A moment bootstrap for the pair-hopping model on the edge-centred cubic lattice at n = 1

Spin-½ electrons move on an infinite three-dimensional lattice with sites A, B, C and D in each cell. Each cell's bonds, with the far end's cell offset in brackets, are A–B, A–C, A–D, B–A(1,0,0), C–A(0,1,0), D–A(0,0,1). Coordination numbers are 6 for A, and 2 for B, C and D.

  H = Σ_bonds [−t T_ij − W P_ij],

with T_ij = Σ_σ (c†_iσ c_jσ + h.c.), q_i = n_i − 1 and P_ij = c†_i↑ c†_i↓ c_j↓ c_j↑ + h.c. Here t = 1 and W = −1. There is n = 1 electron per site, and e is the ground-state energy per site. Which families of operators raise the lower bound on e most?

Bounds on e are rounded outwards (lower ones down, upper ones up). Gaps and percentages come from the rounded bounds.

For any operators O_a, the matrix ⟨O_a† O_b⟩ is positive semidefinite. The expectation values (moments) of a ground state averaged over the symmetries of H, particle–hole included, obey this. So the least energy of all symmetric moments that do, and that have the given density, is a lower bound, which a sum of squares certifies. Sites are named by position, so B100 is site B of cell (1,0,0). The equations of motion
  [c↑(A111), H] = −[c↑(B011) + c↑(C101) + c↑(D110) + c↑(B111) + c↑(C111) + c↑(D111)] + c†↓(A111) [c↓(B011) c↑(B011) + c↓(C101) c↑(C101) + c↓(D110) c↑(D110) + c↓(B111) c↑(B111) + c↓(C111) c↑(C111) + c↓(D111) c↑(D111)],
  [c↑(B000), H] = −[c↑(A000) + c↑(A100)] + c†↓(B000) [c↓(A000) c↑(A000) + c↓(A100) c↑(A100)]
suggest which O to try.

Positive density matrices on single bonds, kept throughout, give e ≥ −2.3424. At that optimum the amplitudes g = ⟨c†_i↑ c_j↑⟩ around site A have Σg² = 6 × 0.4851² ≈ 1.412, above Pauli's limit ⟨n↑⟩(1 − ⟨n↑⟩) = 0.500 × 0.500 ≈ 0.250. Operators are taken from windows: those of radius 0 to 3, counted in bonds, around the site A000 hold 1, 7, 13 and 43 sites. Taking as O every c_i and c†_i in the largest window gives −1.8509. That optimum has Σg² = 6 × 0.1996² ≈ 0.239. The site is empty, spin up, spin down or doubly occupied with probabilities 0.3588, 0.1412, 0.1412 and 0.3588, for which Cauchy–Schwarz allows 0.1412(√0.3588 + √0.3588)² ≈ 0.203, so no state has these moments. Adding b_iσ = (2n_i,−σ − 1)c_iσ gives −1.8147. With windows of radius 0, 1, 2 and 3 this bound is −2.3424, −1.8229, −1.8229 and −1.8147.

Upper bounds come from trial states. Uncorrelated sites, filled at random, have energy 0. A Hartree–Fock state with no appreciable local spins and about equal densities on equivalent sites gives e ≤ −1.0742. Separate rods holding 5/6 of the bonds, in matrix-product states of bond dimension 50, give e ≤ −0.9254. A gap is the distance from a lower bound to −1.0742, relative to the energy 1.0742 gained over the uncorrelated sites.

Each round now tries every remaining family and keeps the best. One-site operators fill the window of radius 3, and the others that of radius 2, which has 12 bonds. Here a pair i, j is a bond; a triple i, j, k is any three connected sites; l is two bonds from i; S is the spin. Adjoints and all spin components are included. The 4-site ρ is the density matrix of the sites A000 B000 C000 D000. A ground state also has ⟨[H, O]⟩ = 0, which is tried for number-conserving O of low degree whose equation needs no new moments. Each entry is the rise of the rounded lower bound, in percent of the distance 0.7405 from −1.8147 to the upper bound, and 0 stands for anything under 0.05.
family | new moments at first | round 1 | round 2 | round 3 | round 4
{n_i, n_i², S_i, c†_i c_j} | 123 | 32.6 | 5.9 | 1.6 | 0.1
{c_i c_i, c_i c_j} | 40 | 0 | 0 | 0.8 | 0
q_i c_j | 52 | 21.0 | 5.4 | 9.4 | kept
S_i c_j | 58 | 28.2 | 5.8 | 2.0 | 1.3
c†_i c_j c_j | 52 | 26.7 | 14.9 | kept | kept
S_i S_j | 18 | 6.6 | 0 | 0 | 0
S_i b_j | 58 | 20.7 | 2.6 | 1.9 | 0.9
q_i b_j | 52 | 8.9 | 3.9 | 3.8 | 0.3
c†_i c_j c_k | 283 | 4.1 | 12.2 | 5.2 | 2.4
c†_i c_l | 46 | 0 | 0 | 0 | 0.2
4-site ρ | 105 | 46.1 | kept | kept | kept
⟨[H, O]⟩ = 0 | 0 | no equations | no equations | 0 | 0
Once 4-site ρ is in, the gain from c†_i c_j c_k grows from 4.1% to 12.2%. Most of what {n_i, n_i², S_i, c†_i c_j} offered in round 1 is also supplied by 4-site ρ. Most of what S_i c_j offered in round 1 is also supplied by 4-site ρ.

In the ladder each row adds to those above it. The last columns are some uncertified means at one optimum. Sums and limits use their unrounded values.
added | moments | largest matrix | seconds for this solve alone | lower bound | gap | T_ij | P_ij | S_i·S_j | Σg² | its Cauchy–Schwarz limit
bonds only | 8 | 4 | <0.1 | −2.3424 | 118% | 1.940 | 0.379 | −0.466 | 1.412 | 0.235
c_i | 14 | 43 | <0.1 | −1.8509 | 72% | 0.799 | −0.435 | −0.212 | 0.239 | 0.203
b_i | 43 | 86 | <0.1 | −1.8147 | 69% | 0.736 | −0.474 | −0.227 | 0.203 | 0.211
4-site ρ | 148 | 86 | 0.3 | −1.4734 | 37% | 0.771 | −0.211 | −0.094 | 0.223 | 0.236
c†_i c_j c_j | 196 | 110 | 0.4 | −1.3628 | 27% | 0.643 | −0.266 | −0.071 | 0.155 | 0.222
q_i c_j | 256 | 134 | 0.6 | −1.2934 | 20% | 0.693 | −0.169 | −0.075 | 0.180 | 0.238
c†_i c_j c_k | 591 | 260 | 7 | −1.2753 | 19% | 0.696 | −0.154 | −0.059 | 0.182 | 0.243
all the others at once | 1187 | 332 | 15 | −1.2617 | 17% | 0.698 | −0.143 | −0.050 | 0.183 | 0.243
A spin with six neighbours has Σ_j S_i·S_j ≥ −2. In the row 'b_i', site A holds a spin with probability 0.302, which allows −0.604, yet the sum is −1.361. The later rows respect this to 0.01 at that site.

From the bound −1.2753 after round 4, leaving out c†_i c_j c_j costs 0.0729; c_i costs 0.0503; q_i c_j costs 0.0489; b_i costs 0.0323; c†_i c_j c_k costs 0.0181; 4-site ρ costs 0.0088.

The gap 0.1875 of the best bound splits among the terms of H by the difference of their uncertified means:
term | coefficient per site | mean in the bound | in the best trial state | part of the gap
T_ij | −1.5 | 0.6981 | 0.7952 | −0.1457
P_ij | 1.5 | −0.1431 | 0.0791 | 0.3333
These approximate parts add up to 0.1876.

Result: −1.2617 ≤ e ≤ −1.0742, a gap of 17%.